Ground state of 14 particles with the Coulomb repulsion 1/r on an open cylinder

14 identical classical particles lie on the cylinder ρ = 1, 0 ≤ z ≤ 1 (ρ is the distance from the z axis). Each of the 91 pairs adds v = 1/r, with r the straight-line distance. Enclose the lowest energy E₀ over all configurations.

Bounds, including the cost of any other n, are rounded outwards (lower ones down, upper ones up). Gaps come from the printed bounds.

The tangent in r² at r = 1.64 gives v ≥ 0.91463 − 0.11336r² (rounded outwards). All points lie in a ball of squared radius 1.25, so Σ_pairs r² ≤ 245, and E₀ ≥ 55.45. A regular 14-gon at ρ = 1 has the distances 0.445, 0.868, 1.247, 1.564, 1.802, 1.95, 2. Unrounded, they give v = 2.25, 1.15, 0.802, 0.640, 0.555, 0.513, 0.500, so E₀ ≤ 86.3.

The best of 600 numerical descents (point group D7d), with its particles grouped by place on the meridian, and with distances and energies from the unrounded positions:
particles | ρ | z | azimuths φ (°) | nearest r | Σv within
7 | 1 | 0 | 0 51 103 154 206 257 309 | 0.868 | 16.133354
7 | 1 | 1 | 26 77 129 180 231 283 334 | 0.868 | 16.133354
Pairs between rows add 31.473060. The total, verified and rounded up, gives E₀ ≤ 63.73977.

Let K(x, x′) = Σ_m K_m(s, s′) cos m(φ − φ′), s being the place on the meridian. If each K_m is a positive semidefinite form in a few functions of s, then Σ_ij K, with i = j included, is a sum of squares. Subtracting it and sharing the one-body terms among the pairs gives E₀ ≥ 91 min [v − 2K(x, x′) + W(x) + W(x′)] with W = −K(x, x)/13. With functions adapted to the trial configuration above, a semidefinite program picks K at sampled positions, and the minimum is then bounded rigorously on small cells that cover all positions. Its dual, the relaxed optimum, is a pair distribution that no configuration need have. The table gives its (uncertified) particle count and mean z in zones cut midway between the rows above. Gaps are relative to 14a|v′(a)| = 16.1, with a = 0.868 the median nearest distance.
functions for m = 0, 1, … | relaxed optimum | lower bound | gap | seconds
3 2 1 | 7 at ≈0, 7 at 1 | 60.14 | 22% | 4.6
3 2 2 2 1 | 7 at ≈0, 7 at 1 | 63.127 | 3.8% | 5.3
5 3 3 3 2 2 2 | 7 at ≈0, 7 at 1 | 63.73913 | 0.0040% | 7.8

A harmonic costs nothing on a thin ring where its own sum vanishes. On the trial's first row of 7, the unrounded angles give Σ_ij cos m(φ − φ′) = 0 for m = 1 to 6. Most of the best kernel's gap of 0.00064 is lost in passing from sampled positions to whole cells.

The number n of particles with z < 0.5 is 7 in the trial and 7 in the best kernel's relaxed optimum. Once n is fixed, pairs with two, one or no particles there can have separate minima. For n = 7 a new kernel gives 21 × 0.69624228 + 49 × 0.70407858 + 21 × 0.69610955 ≥ 63.73923. One more kernel is made for n = 0 to 6 together and one for n = 8 to 14 together (25 s in all), and each n takes the best bound from any kernel, the earlier ones included:
n | E, at least
0 to 4 | 66.10858
5 | 65.19687
6 | 64.23032
7 | 63.73923
8 | 64.23113
9 | 65.21285
10 to 14 | 66.15851
Every ground state thus has n = 7, and any other n costs at least 0.49 more. In all, 63.73923 ≤ E₀ ≤ 63.73977, a gap of 0.0034% against the tangent's 51%.